Which solvable potential comes closest to a Klapisch-type model potential?

In the continuum in three dimensions, H = −½∇² + V(r) in atomic units, with V(r) = −(1 + 10e^(−4r) + 10r e^(−2r))/r. With n radial nodes, bound the levels (n = 1, ℓ = 2), (n = 2, ℓ = 1), (n = 0, ℓ = 6) and (n = 2, ℓ = 3) by pointwise comparison with solvable potentials. Errors, in brackets, are relative to the binding energy.

Bounds are rounded outwards (lower ones down, upper ones up). Errors and the gap come from the printed numbers; errors marked "under" are worst cases, rounded up.

Let U be V plus the centrifugal term. If U − W ≥ c everywhere, min–max puts each level above c plus W's level, and U − W ≤ c puts it below. Each c is proved in interval arithmetic, for rounded parameters. Only some of the forms tried are listed. On each side the last is the best, leaving aside any that barely improves on a simpler one. Errors are measured from the middle of the node count's interval.

For n = 1, ℓ = 2, U = −(1 + 10e^(−4r) + 10r e^(−2r))/r + 3/r², and a validated node count gives −0.031789 < E < −0.031788.
- The Kratzer form, W = ½[s(s − 1)/r² − b/r], has the level ½[−b²/(2n + 2s)²]. With s = 2.12 and b = 1.5: W = 1.1872/r² − 0.75/r and U − W ≥ −0.00862, tightest at r ≈ 0.79 and 15. Adding ½[−(1.5/6.24)²] ≈ −0.02889 gives E ≥ −0.0376 (18%).
- The Pöschl–Teller form, W = ½[α²s(s − 1)/sinh²(αr) − α²b(b + 1) sech²(αr)], has the level ½[−α²(b − s − 2n)²] if b > s + 2n. With α = 0.075, s = 1.66 and b = 5.02: W = 0.003081375/sinh²(0.075r) − 0.084994875 sech²(0.075r) and U − W ≥ −0.0281, tightest at r ≈ 23. Adding ½[−(0.075·1.36)²] ≈ −0.005202 gives E ≥ −0.0334 (5.1%).
- The oscillator form, W = ½[s(s − 1)/r² + b²r²], has the level ½[b(4n + 2s + 1)]. With s = 3 and b = 0.00597: W = 3/r² + 0.00001782045r² and U − W ≤ −0.04936, tightest at r ≈ 30. Adding ½[0.00597·11] ≈ 0.03284 gives E ≤ −0.0165 (48%).
- Pöschl–Teller, with α = 0.035, s = 3 and b = 10.7: W = 0.003675/sinh²(0.035r) − 0.076678875 sech²(0.035r) and U − W ≤ 0.00023, tightest at r ≈ 22 and ∞. Adding ½[−(0.035·5.7)²] ≈ −0.01990 gives E ≤ −0.0196 (38%).
- Coulomb, with s = 3 and b = 2: W = 3/r² − 1/r and U − W ≤ 0, tightest at r = ∞. Adding ½[−(2/8)²] ≈ −0.031250 gives E ≤ −0.03125 (1.7%).
- From above, the search found no gain from moving s away from 3 in the Coulomb and oscillator forms.
The gap is 6.8%. This is how far the two best curves lie from U:
r | 4.2 | 9.7 | 21 | 28 | 36
probability inside r | 2% | 15% | 49% | 85% | 98%
Pöschl–Teller, below | 0.00487 | 0.00416 | 0.00010 | 0.00097 | 0.00410
Coulomb, above | 0.00225 | 4×10⁻⁸ | under 10⁻¹² | under 10⁻¹² | under 10⁻¹²

For n = 2, ℓ = 1, U = −(1 + 10e^(−4r) + 10r e^(−2r))/r + 1/r², and a validated node count gives −0.05435 < E < −0.05434.
- The Eckart form, W = ½[s(s − 1)α²/sinh²(αr) − bα coth(αr)], has the level ½[−b²/(2n + 2s)² − α²(n + s)²] if b > 2α(n + s)². With α = 0.25, s = 1.15 and b = 5.61: W = 0.005390625/sinh²(0.25r) − 0.70125 coth(0.25r) and U − W ≥ 0.61738, tightest at r ≈ 0.33 and 8.4. Adding ½[−(5.61/6.3)² − 0.7875²] ≈ −0.70655 gives E ≥ −0.0892 (64%).
- Coulomb, with s = 2 and b = 2: W = 1/r² − 1/r and U − W ≤ 0, tightest at r = ∞. Adding ½[−(2/8)²] ≈ −0.03125 gives E ≤ −0.0312 (43%).

For n = 0, ℓ = 6, U = −(1 + 10e^(−4r) + 10r e^(−2r))/r + 21/r², and a validated node count gives −0.0102040817 < E < −0.0102040816.
- Kratzer, with s = 6.73 and b = 1.86: W = 19.28145/r² − 0.93/r and U − W ≥ −0.0007129, tightest at r ≈ 49. Adding ½[−(1.86/13.46)²] ≈ −0.0095479 gives E ≥ −0.010261 (0.56%).
- Pöschl–Teller, with α = 0.02, s = 4.7 and b = 8.32: W = 0.003478/sinh²(0.02r) − 0.01550848 sech²(0.02r) and U − W ≥ −0.0076307, tightest at r ≈ 35 and 62. Adding ½[−(0.02·3.62)²] ≈ −0.0026209 gives E ≥ −0.010252 (0.47%).
- Oscillator, with s = 7 and b = 0.00242: W = 21/r² + 0.0000029282r² and U − W ≤ −0.02703, tightest at r ≈ 56. Adding ½[0.00242·15] ≈ 0.01815 gives E ≤ −0.0088 (14%).
- Pöschl–Teller, with α = 0.015, s = 7 and b = 16.2: W = 0.004725/sinh²(0.015r) − 0.031347 sech²(0.015r) and U − W ≤ 0.000168, tightest at r ≈ 53. Adding ½[−(0.015·9.2)²] ≈ −0.009522 gives E ≤ −0.00935 (8.4%).
- Coulomb, with s = 7 and b = 2: W = 21/r² − 1/r and U − W ≤ 0, tightest at r = ∞. Adding ½[−(2/14)²] ≈ −0.010204081633 gives E ≤ −0.01020408163 (under 7×10⁻⁷%).

For n = 2, ℓ = 3, U = −(1 + 10e^(−4r) + 10r e^(−2r))/r + 6/r², and a validated node count gives −0.01389208 < E < −0.01389207.
- Kratzer, with s = 3.47 and b = 1.79: W = 4.28545/r² − 0.895/r and U − W ≥ −0.00161, tightest at r ≈ 33. Adding ½[−(1.79/10.94)²] ≈ −0.01339 gives E ≥ −0.0150 (8.0%).
- Pöschl–Teller, with α = 0.036, s = 2.23 and b = 7.9: W = 0.0017773992/sinh²(0.036r) − 0.04556088 sech²(0.036r) and U − W ≥ −0.01309, tightest at r ≈ 10 and 50. Adding ½[−(0.036·1.67)²] ≈ −0.00181 gives E ≥ −0.0149 (7.3%).
- Oscillator, with s = 4 and b = 0.0016: W = 6/r² + 0.00000128r² and U − W ≤ −0.02051, tightest at r ≈ 73. Adding ½[0.0016·17] ≈ 0.01360 gives E ≤ −0.0069 (50%).
- Pöschl–Teller, with α = 0.014, s = 4 and b = 17.2: W = 0.001176/sinh²(0.014r) − 0.03067792 sech²(0.014r) and U − W ≤ 0.00001, tightest at r ≈ 56 and ∞. Adding ½[−(0.014·9.2)²] ≈ −0.00829 gives E ≤ −0.0082 (41%).
- Coulomb, with s = 4 and b = 2: W = 6/r² − 1/r and U − W ≤ 0, tightest at r = ∞. Adding ½[−(2/12)²] ≈ −0.01388889 gives E ≤ −0.0138888 (0.024%).

By these comparisons, the step from (n = 2, ℓ = 1) up to (n = 1, ℓ = 2) is between −0.003 and 0.058, which leaves their order open.